The 4fδ level of NBe¹⁰⁺ at R = 5 bohr

An electron in ℝ³ has H = −½Δ − 7/r_A − 4/r_B in atomic units, with A and B fixed 5 apart. In ξ = (r_A+r_B)/5 and η = (r_B−r_A)/5, 4fδ has axial angular momentum m = 2, no node in ξ and one node in η. We enclose the 4fδ eigenvalue E.

Bounds are rounded outwards (lower ones down, upper ones up). Gaps and percentages come from the printed numbers, unless stated otherwise.

At R = 0 the level is the 4f state of charge 11, at −121/32. 3dδ and 4fδ never cross, so at large R they end at −49/18 (n = 3 on A) and −49/32 (n = 4 on A), 4fδ with parabolic numbers n₁ = 0, n₂ = 1.

With E = −(2/25)p², 2r_Ar_B(H−E) splits into
X = −∂(ξ²−1)∂ + 4/(ξ²−1) + p²(ξ²−1) − 55ξ on ξ > 1 and Y = −∂(1−η²)∂ + 4/(1−η²) + p²(1−η²) − 15η on |η| < 1.
Let α be X's lowest eigenvalue, and β Y's second. Both grow with p, and they cancel at the p of 4fδ. So any p and λ with α ≥ λ ≥ −β prove E ≥ −(2/25)p², and the reverse inequalities prove the reverse.

For a lower bound take p = 5.6 and λ = −34.5, and put ν = 55/2p = 275/56 and x = 11.2(ξ−1). Expand in Laguerre functions, f = x e^(−x/2) Σ cₖLₖ⁽²⁾(x), whose squared norms go as the binomials C(k+2,2). X is the diagonal 22.4(k+3/2) − ν(ν−1) − 55, plus D†D with D = x d/dx + x/2 − 219/56, minus 22.4/(x+22.4). D†D is a sum of squares that link neighbouring k. The last term is −1 plus more squares, since f²x/(x+22.4) is the minimum of (f−d)² + xd²/22.4 over a second series d with coefficients dₖ. Dropping the squares that reach k ≥ 2 can only lower X + 34.5. It leaves a diagonal tail ≥ 37.6 and this form, exact in the proof and rounded here:
−7.104c₀² + 45.89c₁² + (2.911c₀ + 3c₁)² + (c₀ − d₀)² + 3(c₁ − d₁)² + 0.1339(d₀ − d₁)².
Gaussian elimination, here and below on the exact form, gives the pivots 1.13 (d₀), 1.49 (c₀), 3.11 (d₁), 4.86 (c₁). Each negative one counts an eigenvalue under λ, and with no negative pivot, α ≥ −34.5.

On series Σ (2l+1)uₗPₗ⁽²⁾(η) of associated Legendre functions, Y − 34.5 has the form Σ C(l+2,4)[(2l+1)(l²+l−49.5)uₗ² + 15(l+3)(uₗ−uₗ₊₁)² + 31.36(l+3)(l+4)(uₗ−uₗ₊₂)²/(2l+3)]. Dropping the squares that reach l ≥ 9 leaves a tail ≥ 40.5 and this symmetric 7×7 band matrix:
l | diagonal | to l+1 | to l+2 | pivot
2 | −8.1 | −75 | −134.4 | −8.10
3 | −55.77 | −450 | −731.7 | 639
4 | 571.7 | −1575 | −2395 | 1814
5 | 5078 | −4200 | −6079 | 3996
6 | 22391 | −9450 | −13171 | 12776
7 | 46714 | −18900 | – | 14380
8 | 112396 | – | – | 5635
With one negative pivot, β ≥ 34.5 and E ≥ −(2/25)(5.6)² ≥ −2.509.

For an upper bound keep every square, but set the coefficients with k ≥ 2 or l ≥ 9 to zero, which can only raise α and β. At p = 5.53, λ = −34.7 and ν = 2750/553, X + 34.7 gives
−7.877c₀² + 42.73c₁² + (2.973c₀ + 3c₁)² + 3(1.973c₁)² + (c₀ − d₀)² + 3(c₁ − d₁)² + 0.1356(d₀ − d₁)² + 0.5425d₁²,
which is about −1.6 at (d₀, c₀, d₁, c₁) = (5, 6, 0, −1), so α < −34.7. Y − 34.7 gives Σ C(l+2,4)[(2l+1)(l²+l−49.7)uₗ² + 15(l+3)(uₗ−uₗ₊₁)² + 30.5809(l+3)(l+4)(uₗ−uₗ₊₂)²/(2l+3)]:
l | diagonal | to l+1 | to l+2 | pivot
2 | −12.44 | −75 | −131.1 | −12.4
3 | −80.95 | −450 | −713.6 | 371
4 | 481.8 | −1575 | −2335 | 1551
5 | 4832 | −4200 | −5928 | 2914
6 | 21822 | −9450 | −12844 | 7593
7 | 71117 | −18900 | – | 1982
8 | 190621 | – | – | −1.31×10⁶
With 2 negative pivots, β < 34.7 and E < −2.446.

Keeping N Laguerre and L Legendre terms, and tuning p, gives these bounds on E. The spreads are the distances between the two bounds on α, and on β, at the true p.
N | L | α spread | β spread | lower | upper | gap/(−E) | time
0 | 0 | – | – | −8.88 | none | – | 6 ms
2 | 3 | 0.2 | 23 | −5.02 | −2.31 | 110% | 7 ms
2 | 5 | 0.2 | 6 | −2.80 | −2.42 | 15% | 7 ms
2 | 7 | 0.2 | 0.6 | −2.502 | −2.458 | 1.8% | 9 ms
3 | 9 | 0.0008 | 0.008 | −2.46256 | −2.46213 | 0.017% | 8 ms
3 | 11 | 0.0008 | 5×10⁻⁵ | −2.462191 | −2.462150 | 0.0017% | 8 ms
4 | 11 | 4×10⁻⁹ | 5×10⁻⁵ | −2.4621604 | −2.4621579 | 0.00010% | 8 ms
4 | 13 | 4×10⁻⁹ | 1×10⁻⁷ | −2.4621580730 | −2.4621580655 | 3.0×10⁻⁷% | 9 ms
The first row, with no squares, solves 6p + 27.5/p − 756.25/p² = 59. With long cuts but one whole group of squares omitted, the bound is −5.71 without p²(1−η²) (132% too low), −3.80 without 15(1−η) (54% too low), −2.78 without D†D (13% too low) and −2.4693 without the differences of the dₖ (0.29% too low).

Uncertified, the eigenfunctions of X and Y for 4fδ have ⟨ξ⟩ = 1.355, ⟨ξ²⟩ = 1.877, ⟨η⟩ = 0.225 and ⟨η²⟩ = 0.250. So ⟨1/r_A⟩ = (2/5)(1.355 + 0.225)/(1.877 − 0.250) = 0.388, ⟨1/r_B⟩ = (2/5)(1.355 − 0.225)/(1.877 − 0.250) = 0.278. Their unrounded values give ⟨−½Δ⟩ = 1.37 and, by the virial theorem, dE/dR = 0.22.

Going through the components of 4f, cuts that reach a gap of 0.01% before rounding give:
level | ξ, η nodes | p | N | L | E
4fσ | 0, 3 | 7.0 | 3 | 13 | [−3.8697, −3.8695]
4fπ | 0, 2 | 6.5 | 3 | 9 | [−3.4020, −3.4016]
4fδ | 0, 1 | 5.5 | 3 | 10 | [−2.4623, −2.4621]
4fφ | 0, 0 | 5.3 | 3 | 8 | [−2.2851, −2.2848]
This proves 4fσ < 4fπ < 4fδ < 4fφ.